The Neumann gap of a polyomino of 15 squares

· · A B · · ·
· · · C D E F
· · G H I · ·
J K L M · · ·
· N · O · · ·

With ∂ψ/∂n = 0 on the boundary of these 15 unit squares, the continuum −∇² has λ₁ = 0. Bound λ₂. Does the Payne–Weinberger bound for convex regions survive?

Bounds are rounded outwards (lower ones down, upper ones up). Widths come from the printed bounds.

Let m be the mean of ψ on a square. Over adjacent pairs, Σ(m − m′)² ≤ ∫|∇ψ|², and the variance within the squares is at most ∫|∇ψ|²/π². Adding the variances between and within them gives 1/λ₂ ≤ 1/a + 1/π², where a is the gap of the squares' graph Laplacian.

Dropping DI and LM leaves a tree. Join every pair of squares by its path. By Cauchy–Schwarz, 15/a is at most the largest total length of the paths through one link.

link | smaller side | sizes | each side's summed distances to it | total length
CH | ABCDEF | 6, 9 | 9, 18 | 6×9 + 9×9 + 6×18 = 243
GH | GJKLN | 5, 10 | 9, 19 | 5×10 + 10×9 + 5×19 = 235
GL | JKLN | 4, 11 | 5, 29 | 4×11 + 11×5 + 4×29 = 215
KL | JKN | 3, 12 | 2, 40 | 3×12 + 12×2 + 3×40 = 180
CD | DEF | 3, 12 | 3, 30 | 3×12 + 12×3 + 3×30 = 162
DE | EF | 2, 13 | 1, 42 | 2×13 + 13×1 + 2×42 = 123
BC | AB | 2, 13 | 1, 33 | 2×13 + 13×1 + 2×33 = 105
HM | MO | 2, 13 | 1, 30 | 2×13 + 13×1 + 2×30 = 99
EF | F | 1, 14 | 0, 55 | 14 + 55 = 69
JK | J | 1, 14 | 0, 53 | 14 + 53 = 67
KN | N | 1, 14 | 0, 53 | 14 + 53 = 67
AB | A | 1, 14 | 0, 46 | 14 + 46 = 60
MO | O | 1, 14 | 0, 43 | 14 + 43 = 57
HI | I | 1, 14 | 0, 32 | 14 + 32 = 46

So a ≥ 5/81 and λ₂ ≥ 0.0613. The full Laplacian has the diagonal (1, 2, 3, 3, 2, 1, 2, 4, 2, 1, 3, 3, 3, 1, 1). With 0.141 taken off it, the pivots are 0.859, 0.695, 1.42, 2.15, 1.39, 0.142, 1.86, 1.92, −1.59, 0.859, 1.69, 1.77, 2.53, 0.036, 0.062. Only I's is negative, so a > 0.141 and λ₂ ≥ 0.139. From above, try a bilinear ψ with these corner values:

  ·   · −13 −13 −12   ·   ·   ·
  ·   · −13 −11 −10 −13 −17 −19
  ·   ·   5  −1  −7 −11 −18 −19
 22  20  11   5  −1  −7   ·   ·
 22  20  16   7   6   ·   ·   ·
  ·  19  20   7   7   ·   ·   ·

Summed from A to O, ∫|∇ψ|² = (16 + 30 + 340 + 112 + 192 + 16 + 432 + 432 + 304 + 24 + 316 + 420 + 220 + 52 + 4)/6 = 485, ∫ψ² = (5632 + 4776 + 2050 + 3838 + 7926 + 11998 + 1116 + 252 + 1672 + 15888 + 10252 + 3630 + 754 + 12676 + 1642)/36 = 14017/6 and ∫ψ = 1/4. Without its mean, ψ gives λ₂ ≤ 0.208. On triangles of diameter h, Crouzeix–Raviart elements with Liu's correction, and conforming linear ones, give these lower and upper bounds:

h | edges | lower | upper | width/upper | time
1 | 104 | 0.158 | 0.210 | 25% | 8 ms
1/2 | 388 | 0.171 | 0.192 | 11% | 20 ms
1/4 | 1496 | 0.1767 | 0.1846 | 4.3% | 30 ms
1/8 | 5872 | 0.1789 | 0.1821 | 1.8% | 0.2 s (also bounding λ₃ to λ₆)

The farthest corners are 7 apart across and 3 in height. For a convex region, Payne and Weinberger would give λ₂ ≥ π²/58 = 0.170. Here it happens to hold, since λ₂ ≥ 0.1789.